Casimir bounds for V₃Cr₃ as a sawtooth ring of 3 triangles

Sites 1, 3, 5 are V⁴⁺ (s = 1/2); sites 2, 4, 6 are Cr³⁺ (s = 3/2). H = Σ J Sᵢ·Sⱼ over 9 bonds (model values, cm⁻¹):
J = 20 on 1–2, 1–3, 1–5, 1–6, 2–3, 3–4, 3–5, 4–5, 5–6
Bound E₀, the lowest of its 512 energies, by splitting H into solvable pieces.

Bounds are rounded outwards (lower ones down, upper ones up). Gaps, the slack and its shares come from the printed numbers.

If H is a sum of pieces, E₀ is at least the sum of their lowest eigenvalues. S(A) sums the spins on the sites A, so S(A)² = Σ s(s+1) + 2Σ Sᵢ·Sⱼ. Two such spins of sizes a and b, coupled to c (written a ⊗ b → c), have S(A)·S(B) = [c(c+1) − a(a+1) − b(b+1)]/2. Images are under the 6 symmetries generated by (2 6)(3 5) and (1 3)(4 6).

Minimizing each bond, E₀ ≥ −6×20×(1/2)×(3/2 + 1) − 3×20×(1/2)×(1/2 + 1) = −195. That would need S₁·S(2,3,5,6) = −2×1.25 − 2×0.75 = −4, below its minimum −2.5.

A star is a site with some of its neighbours. A linear program shares the couplings among stars:
  10 S₁·S(2,3,6) ≥ −10×(1/2)×(7/2 + 1) = −22.5; likewise S₁·S(2,5,6), S₃·S(1,2,4), S₃·S(2,4,5), S₅·S(1,4,6) and S₅·S(3,4,6)
Pairs in several pieces get their full J: 2×10 = 20 on 1–2, 1–3 (and pairs equivalent by symmetry). So E₀ ≥ −6×22.5 = −135. Triangles such as S(1,2,3)² gain nothing. Bicliques such as S(1,3)·S(2,5) gain nothing.

S(A)², S(B)² and S(A)·S(B) commute, so mixed pieces are solvable too, bonded or not:
  (1056/313) S₁·S(2,3,5,6) + (88/313) S(2,3,5,6)² is least at 1/2 ⊗ 3 → 5/2: (1056/313)×(−2) + (88/313)×12 = −1056/313 [3 images]
  (2142/313) S₁·S(2,3,6) + (153/313) S(2,3,6)² is least at 1/2 ⊗ 7/2 → 3: (2142/313)×(−9/4) + (153/313)×(63/4) = −9639/1252 [6 images]
  −(312/313) S(1,2)·S(4,5) + (117/313) S(1,2)² + (117/313) S(4,5)² is least at 2 ⊗ 2 → 4: −(312/313)×4 + (117/313)×6 + (117/313)×6 = 156/313 [3 images]
  −(340/313) S₂·S(4,5,6) + (102/313) S(4,5,6)² is least at 3/2 ⊗ 5/2 → 4: −(340/313)×(15/4) + (102/313)×(35/4) = −765/626 [3 images]
Pairs in several pieces get their full J: 2×2142/313 + 1056/313 + 306/313 + 234/313 + 204/313 + 176/313 = 20 on 1–2; 2×2142/313 + 2×1056/313 + 176/313 − 312/313 = 20 on 1–3; 2×306/313 + 2×176/313 − 2×312/313 − 340/313 = 0 on 1–4; 2×306/313 + 204/313 + 176/313 − 312/313 − 2×340/313 = 0 on 2–4 (and pairs equivalent by symmetry). Subtract the squares' s(s+1) terms, (2454/313)×(3/4) + (3678/313)×(15/4) = 15633/313. So E₀ ≥ −3×1056/313 − 6×9639/1252 + 3×156/313 − 3×765/626 − 15633/313 = −33939/313.

Any state's mean energy bounds E₀ from above. A collinear state with 2, 4, 6 down frustrates 1–3, 1–5, 3–5 and gives −6×15 + 3×5 = −75. In a coupled state Sᵢ acts as gᵢS(A) (projection theorem), with g = 1 at first. Joining A to B adds the energy K times the product S(A)·S(B), where K = Σ J gᵢgⱼ over the bonds between them:
  Align S(1,3) to 1: g = 1/2, inner bonds 20×0.25 = 5.
  Align S(4,6) to 3: g = 1/2.
  S(4,6) with S₅, 3 ⊗ 1/2 → 5/2: product (8.75 − 12 − 0.75)/2 = −2, K = 2×20×(1/2) = 20, energy −40; g scales by (12 − 2)/8.75 = 8/7 and −1/7.
  S₂ with S(4,5,6), 3/2 ⊗ 5/2 → 4: product (20 − 3.75 − 8.75)/2 = 3.75, K = 0, energy 0; g scales by (3.75 + 3.75)/20 = 3/8 and 5/8.
  S(1,3) with S(2,4,5,6), 1 ⊗ 4 → 3: product (12 − 2 − 20)/2 = −5, K = 2×20×(3/8)×(1/2) + 2×20×(−5/56)×(1/2) + 2×20×(5/14)×(1/2) = 90/7, energy −450/7.
So E₀ ≤ 5 − 40 − 450/7 = −695/7, with S = 3.

method | certified E₀ | relative gap to −106.96
9 bonds | ≥ −195.00 | 82%
+ 36 stars | ≥ −135.00 | 26%
+ 4 triangles | ≥ −135.00 | 26%
+ 3 bicliques | ≥ −135.00 | 26%
15 pieces as above | ≥ −108.44 | 1.4%
SDP, ⟨O†O⟩ ≥ 0 for O linear in the spins (4 moments, <0.1 s) | ≥ −156.25 | 46%
SDP, O quadratic (21 moments, <0.1 s) | ≥ −107.49 | 0.50%
collinear | ≤ −75.00 | 30%
coupled | ≤ −99.28 | 7.2%
diagonalization (blocks ≤ 25, <0.1 s) | −106.97 to −106.96 | 0

Uncertified ⟨Sᵢ·Sⱼ⟩, averaged over images, in the ground state (coupled state in brackets): −0.97 (−0.94) on 1–2, 0.17 (0.23) on 1–3. The last split's slack, −106.96 + 108.44 = 1.48, divides among its pieces by how far their means in that state (from unrounded correlations) exceed their minima:
piece | mean | minimum | share with images
−(312/313) S(1,2)·S(4,5) + (117/313) S(1,2)² + (117/313) S(4,5)² | 0.662 | 156/313 | 33%
(2142/313) S₁·S(2,3,6) + (153/313) S(2,3,6)² | −7.621 | −9639/1252 | 32%
−(340/313) S₂·S(4,5,6) + (102/313) S(4,5,6)² | −1.107 | −765/626 | 23%
(1056/313) S₁·S(2,3,5,6) + (88/313) S(2,3,5,6)² | −3.319 | −1056/313 | 11%
Rounding makes the shares total 99%.

Diagonalization finds S = 3 for the ground state. It puts other total spins, led by 2, above −93.01, so at least 13.95 cm⁻¹ higher.